Order of two Bloch levels at Γ in an oblique lattice with plane group p2

A particle in the infinite continuum has H = −∇² + V, with

V = −0.2 C₁ − 0.1 C₂ + 0.1 C₃
C₁ = cos x
C₂ = cos y
C₃ = cos(x − y)

The coordinates are the phases bᵢ·r of the cell's reciprocal basis, so ∇² = ∂x² + 0.5∂x∂y + 1.5∂y², with energies in units of ħ²b₁²/2m. Reciprocal vectors G = (h, j) have integer entries, and |G|² = h² + 0.5hj + 1.5j².

At Bloch vector k = (0, 0), sector A is odd under (x, y) → (−x, −y). Sector B is even under (−x, −y). Bound their lowest levels, E_A and E_B, and Δ = E_B − E_A.

Bounds and percentage ranges are rounded outwards (lower limits down, upper ones up). Percentages and bounds on Δ come from the printed numbers.

Term by term V ≥ −(0.2×1 + 0.1×1 + 0.1×1) = −0.4, and subdividing the cell proves V ≥ v = −0.226.

Sector A has symmetrized waves of kinetic energy 1, 1.5, 2, …, of which eight are needed.

function | kinetic energy t | mean square
f₁ = sin x | 1 | 1/2
f₂ = sin y | 1.5 | 1/2
f₃ = sin(x − y) | 2 | 1/2
f₄ = sin(x + y) | 3 | 1/2
f₅ = sin 2x | 4 | 1/2
f₆ = sin(2x − y) | 4.5 | 1/2
f₇ = sin(x − 2y) | 6 | 1/2
f₈ = sin 2y | 6 | 1/2

C₁f₁ = (1/2) f₅
C₂f₁ = (1/2) f₃ + (1/2) f₄
C₃f₁ = (1/2) f₂ + (1/2) f₆
Vf₁ = 0.05 f₂ − 0.05 f₃ − 0.05 f₄ − 0.1 f₅ + 0.05 f₆
C₁f₂ = −(1/2) f₃ + (1/2) f₄
C₂f₂ = (1/2) f₈
C₃f₂ = (1/2) f₁ − (1/2) f₇
Vf₂ = 0.05 f₁ + 0.1 f₃ − 0.1 f₄ − 0.05 f₇ − 0.05 f₈

So f₁ has energy θ = 1, and squared couplings (after normalization) w₂ = 0.05² = 0.0025, w₃ = 0.05² = 0.0025, w₄ = 0.05² = 0.0025, w₅ = 0.1² = 0.01 and w₆ = 0.05² = 0.0025. Orthogonal to f₁ and f₂, H ≥ t + v ≥ 2 − 0.226 = 1.774. So E = 0.9852 is a lower bound if the Schur complement of H − E on f₁ and f₂ is nonnegative. Each other function lowers that by at most the product of its couplings over t + v − E, which leaves 1/2 × [[a, b], [b, c]], with
a = 0.0148 − 0.0025/0.7888 − 0.0025/1.7888 − 0.01/2.7888 − 0.0025/3.2888 ≥ 0.00588
c = 0.5148 − 0.01/0.7888 − 0.01/1.7888 − 0.005/4.7888 ≥ 0.49548
|b| = |0.05 + 0.005/0.7888 − 0.005/1.7888| ≤ 0.05355
As a > 0 and ac ≥ b², E_A ≥ 0.9852. From above, f₁ + u f₂ has energy (1 + 0.1 u + 1.5 u²)/(1 + u²), and u = −0.099 gives E_A ≤ 0.9951.

Sector B starts at t = 0, 1, 1.5, …, of which seven are needed.

function | t | mean square
g₁ = 1 | 0 | 1
g₂ = cos x | 1 | 1/2
g₃ = cos y | 1.5 | 1/2
g₄ = cos(x − y) | 2 | 1/2
g₅ = cos(x + y) | 3 | 1/2
g₆ = cos 2x | 4 | 1/2
g₇ = cos(2x − y) | 4.5 | 1/2

C₁g₁ = g₂
C₂g₁ = g₃
C₃g₁ = g₄
Vg₁ = −0.2 g₂ − 0.1 g₃ + 0.1 g₄
C₁g₂ = (1/2) g₁ + (1/2) g₆
C₂g₂ = (1/2) g₄ + (1/2) g₅
C₃g₂ = (1/2) g₃ + (1/2) g₇
Vg₂ = −0.1 g₁ + 0.05 g₃ − 0.05 g₄ − 0.05 g₅ − 0.1 g₆ + 0.05 g₇

Here θ = 0, and w₂ = 0.2²/2 = 0.02, w₃ = 0.1²/2 = 0.005 and w₄ = 0.1²/2 = 0.005. Keeping g₁ and g₂, with E = −0.0251 below 1.5 − 0.226:
a = 0.0251 − 0.005/1.2991 − 0.005/1.7991 ≥ 0.01847
c = 0.51255 − 0.00125/1.2991 − 0.00125/1.7991 − 0.00125/2.7991 − 0.005/3.7991 − 0.00125/4.2991 ≥ 0.50883
|b| = |−0.1 + 0.0025/1.2991 + 0.0025/1.7991| ≤ 0.09669
As a > 0 and ac ≥ b², E_B ≥ −0.0251. From above, g₁ + u g₂ has energy (−0.2 u + 0.5 u²)/(1 + 0.5 u²), and u = 0.2 gives E_B ≤ −0.0196.

So far −1.0202 ≤ Δ ≤ −1.0048, which already puts B lower. Now let P project on a sector's n functions of least kinetic energy, listed above or not. Ritz's upper bound ignores the rest. Schur's lower bound keeps the couplings to them, but lowers V to −0.226 among them. Aronszajn's lowers W = V + 0.226 ≥ 0 to WP(PWP)⁻¹PW, and also bounds the second level, which Temple's inequality needs.

sector | n | Ritz (upper) | Schur | Aronszajn | Temple | (upper − best lower)/splitting | time
A | 1 | 1.000 | 0.982 | 0.983 | 0.931 | 1.7% | 4 ms
A | 3 | 0.9915 | 0.9864 | 0.9866 | 0.9641 | 0.48% | 3 ms
A | 8 | 0.9869906 | 0.9869838 | 0.9869839 | 0.9869007 | 0.00066% | 4 ms
B | 1 | 0.000 | −0.032 | −0.028 | −0.035 | 2.8% | 4 ms
B | 3 | −0.0222 | −0.0243 | −0.0243 | −0.0260 | 0.21% | 3 ms
B | 7 | −0.0240772 | −0.0240802 | −0.0240802 | −0.0240945 | 0.00030% | 4 ms

Hence −1.0110708 ≤ Δ ≤ −1.0110611, and B is lower. Among all the levels at this k (uncertified), E_A is band 2 and E_B is band 1.

First-order perturbation theory gives Δ = −1. Second order gives 1 − 0.0025/0.5 − 0.0025/1 − 0.0025/2 − 0.01/3 − 0.0025/3.5 ≈ 0.987202 for A, which is provably too high, by 0.020% to 0.022% of |Δ|. For B it gives 0 − 0.02/1 − 0.005/1.5 − 0.005/2 ≈ −0.025833, which is provably too low, by about 0.17% of |Δ|.

Against E_B ≈ −0.024080 (from a more precise calculation), at n = 3 the Ritz value, −0.022242, is 0.001838 too high and the Schur bound, −0.024295, is 0.000215 too low. The omitted part of the state has mean kinetic energy 2.1 and mean potential −0.01 (uncertified), where the bound assumes −0.226. Giving every omitted function the least of their kinetic energies, 2, makes the Schur bound −0.024388, which multiplies its error by 1.4. Using the floor −0.4 instead makes the Schur bound −0.024510, which multiplies its error by 2.0.